Extinction rate of two strains with mutation

Each site of an infinite chain is empty (0) or holds a particle (of strain A or B). Strings of adjacent sites change as follows:
A → 0 at rate 1
B → 0 at rate 1.5
A → B at rate 2
B → A at rate 0.5
A0 → AA and 0A → AA at rate 0.5 each
B0 → BB and 0B → BB at rate 0.25 each
AB → AA and BA → AA at rate 0.5 each
Bound the gap α above the empty state: the supremum of the rates at which the mean particle number decays exponentially from every finite start.

Bounds are rounded outwards (lower ones down, upper ones up). Percentages come from the printed bounds.

Let [w] count the occurrences of a pattern w, with * for any site, and let a prime denote the expected rate of change. Empty sites can be eliminated, as in [A0] = [A] − [AA] − [AB]. Then
[A]′ = −2[A] + 0.5[B] − [AA]
[B]′ = 2[A] − 1.5[B] − 0.75[AB] − 0.75[BA] − 0.5[BB]
[AA]′ = [A] − 7[AA] + 0.5[AB] + 0.5[BA] + [A*A] − [AAA]
[AB]′ = 2[AA] − 5.5[AB] + 0.5[BB] + 0.75[A*B] − 0.75[AAB] − 0.5[ABA] − 0.25[ABB]
[BA]′ = 2[AA] − 5.5[BA] + 0.5[BB] − 0.5[ABA] + 0.75[B*A] − 0.75[BAA] − 0.25[BBA]
[BB]′ = 0.5[B] + 1.75[AB] + 1.75[BA] − 4.5[BB] − 0.5[ABB] + 0.5[B*B] − 0.5[BAB] − 0.5[BBA] − 0.5[BBB]

Lower bounds. These equations need not close. It is enough to find a combination F, at least a multiple of the particle number, with F′ ≤ −γF in every finite configuration; then α ≥ γ.
- F = 30[A] + 19[B] has F′ = −22[A] − 13.5[B] − 30[AA] − 14.25[AB] − 14.25[BA] − 9.5[BB]. On the configurations A, B, AA, AB, BA, BB, −F′/F is 0.73, 0.71, 1.23, 1.02, 1.02, 0.96. In general −F′ − 0.71F = 0.7[A] + 0.01[B] + 30[AA] + 14.25[AB] + 14.25[BA] + 9.5[BB] ≥ 0, so α ≥ 0.71.
- F = 20[A] + 14[B] − 6[AA] − 4[AB] − 4[BA] − 3[BB] = 14[A] + 11[B] + 4[0A] + 3[0B] + 2[A0] + [AB] has F′ = −18[A] − 12.5[B] + 6[AA] + 3.25[AB] + 3.25[BA] + 2.5[BB] − 6[A*A] − 3[A*B] + 6[AAA] + 3[AAB] + 4[ABA] + 2.5[ABB] − 3[B*A] − 1.5[B*B] + 3[BAA] + 1.5[BAB] + 2.5[BBA] + 1.5[BBB]. On the configurations A, B, AA, AB, BA, BB, −F′/F is 0.90, 0.89, 0.88, 0.91, 0.91, 0.90. In general −F′ − 0.85F = 0.1[A] + 0.6[B] + 0.9[A0] + 1.05[AB] + 0.15[BA] + 0.05[BB] + 6[A0A] + 3[A0B] + 2[ABA] + 0.5[ABB] + 3[B0A] + 1.5[B0B] + 0.5[BBA] ≥ 0, so α ≥ 0.85.

Upper bounds. Ending the process once its particles span more than 2 sites only speeds the decay. The shapes A, B, AA, AB, BA, BB then have the generator G = [[−4,2,1,0,0,0], [0.5,−2.5,0,0,0,0.5], [2,0,−7,2,2,0], [1.5,1,1,−6.25,0,2], [1.5,1,1,0,−6.25,2], [0,3,0,0.5,0.5,−4.5]]. The vector f = (7, 6, 8, 8, 8, 8) has −Gf = (8, 7.5, 10, 9.5, 9.5, 10) ≤ 1.25f, so α ≤ 1.25. Widths 1, 2, 3, 5, 7 with f optimized give 2.00, 1.23, 1.02, 0.917, 0.9045 (the last in 2 s).

An F with F′ ≥ −γF likewise gives α ≤ γ. Linear programs over the patterns up to each length, verified in integers, give:
length | α ≥ | α ≤ | seconds
1 | 0.719 | 1.39 | 0.2
2 | 0.8965 | 1.01 | 0.2
3 | 0.9021 | 0.936 | 0.3
4 | 0.9026 | 0.914 | 0.8
5 | 0.9027 | 0.9063 | 9.6

So 0.9027 ≤ α ≤ 0.9045, a width of 0.20% of the upper bound. Counts of single sites reach 79% of the upper bound.